Freezing one spin at a time: a lower bound for pyridazine in the Hubbard model

The molecule is C₄H₄N₂, with the SMILES c1ccnnc1. Its six heavy atoms, numbered in that order, have one π orbital each, and the six bonds are 1–2–3–4–5–6 and 1–6. The Hamiltonian is H = −t Σ hᵢⱼ + Σ εᵢnᵢ + U Σ nᵢ↑nᵢ↓, where hᵢⱼ = Σσ (c†ᵢσ cⱼσ + h.c.) hops along a bond. Here t = 1 and U = 4, so energies are in units of t. The site energy εᵢ is −0.5 on nitrogens 4 and 5, and 0 elsewhere.

We bound E₀, the lowest energy of this finite lattice model with six π electrons, from below using only 6×6 matrices.

Bounds are rounded outwards (lower ones down, upper ones up), unless marked “about”. Gaps and percentages come from the printed numbers.

The Hückel levels are −2.217, −1.213, −1.101, 0.727, 0.930 and 1.873, so six free electrons close a shell below a gap of 1.828. Minimizing the one-body part and the interaction separately gives about −9.06. From above, the best determinant found, which breaks spin symmetry with |n↑ − n↓| up to 0.76, gives −3.848 and a Lanczos vector of spin 0 over 400 determinants gives E₀ ≤ −4.685, a correlation energy of 0.837.

Every multiplet has a state with three electrons of each spin. Write H = H↑ + H↓, where H↑ has the up spins' one-body terms and half of the interaction. The down electrons don't move in H↑ (a Falicov–Kimball model), so its minimum is found by freezing them on three atoms, raising those by 2, and filling the lowest three levels. H↓ has the same minimum. There are 20 patterns, in 10 symmetry classes, and all were bounded in interval arithmetic in <0.01 s. A bond is cut if just one of its ends holds a frozen electron.

frozen on | equivalent patterns | bonds cut | moving electrons there | energy ≥
{1, 3, 5} | 2 | 6 | 0.58 | −2.5777
{1, 3, 6} | 2 | 4 | 0.56 | −2.5681
{1, 2, 4} | 2 | 4 | 0.69 | −2.2899
{2, 3, 5} | 2 | 4 | 0.70 | −2.2861
{1, 3, 4} | 2 | 4 | 0.71 | −2.2756
{1, 2, 3} | 2 | 2 | 0.79 | −2.2740
{3, 4, 6} | 2 | 4 | 0.73 | −2.2688
{2, 3, 4} | 2 | 2 | 0.95 | −2.0742
{1, 4, 5} | 2 | 4 | 0.86 | −2.0403
{3, 4, 5} | 2 | 2 | 1.06 | −1.9099

With {1, 3, 5} frozen, the filled levels are −1.467, −0.657 and −0.454, and the next is 2.078. No pattern cuts more than its six bonds. Before rounding, the filled levels add up to the table's first energy, so E₀ ≥ 2×(−2.5777) = −5.1554. That closes 89% of the distance from −9.06 to the upper bound and leaves 56% of the correlation energy.

Nothing yet makes the frozen and the moving electrons share one density, as the two spins do at Sᶻ = 0 in any multiplet. Adding Σ wᵢ(nᵢ↑ − nᵢ↓) to H↑ and subtracting it from H↓ leaves H unchanged, and keeps the halves mirror images. A moving electron now pays wᵢ and a frozen one −wᵢ. The table gives mean densities per spin and atom for the pattern above, each rounded on its own, and tuned values of w, with w₁ = 0.

equivalent atoms | frozen | moving | trial state | w
1, 2 | 1/2 | 0.49 | 0.49 | 0
3, 6 | 1/2 | 0.48 | 0.49 | 0.03
4, 5 | 1/2 | 0.53 | 0.52 | 0.4

lowest patterns now | bonds cut | filled levels' sum ≥ | Σw over the pattern | energy ≥
{1, 4, 5} | 4 | −1.7688 | 0.8 | −2.5688
{1, 3, 5} | 6 | −2.1354 | 0.43 | −2.5654
{3, 4, 5} | 2 | −1.5857 | 0.83 | −2.4157
{3, 4, 6} | 4 | −1.8488 | 0.46 | −2.3088
{2, 3, 5} | 4 | −1.8363 | 0.43 | −2.2663
{1, 3, 4} | 4 | −1.8356 | 0.43 | −2.2656

So E₀ ≥ 2×(−2.5688) = −5.1376, and the gap shrinks by 4%, to 54% of the correlation energy. For other U and electron numbers N the same steps give:

U | N | a lowest pattern at w = 0 | bonds cut | E₀ ≥ | with tuned w | E₀ ≤ (determinant)
−4 | 6 | {1, 3, 5} | 6 | −17.156 | −17.151 | −15.948
0.5 | 6 | {1, 3, 6} | 4 | −8.385 | −8.343 | −8.305
2 | 6 | {1, 3, 6} | 4 | −6.660 | −6.614 | −6.044
8 | 6 | {1, 3, 6} | 4 | −3.799 | −3.602 | −2.479
16 | 6 | {1, 3, 6} | 4 | −2.957 | −2.437 | −1.747
4 | 4 | {2, 3} | 2 | −6.073 | −5.827 | −4.851
4 | 8 | {1, 2, 3, 6} | 2 | 0.990 | 1.501 | 2.522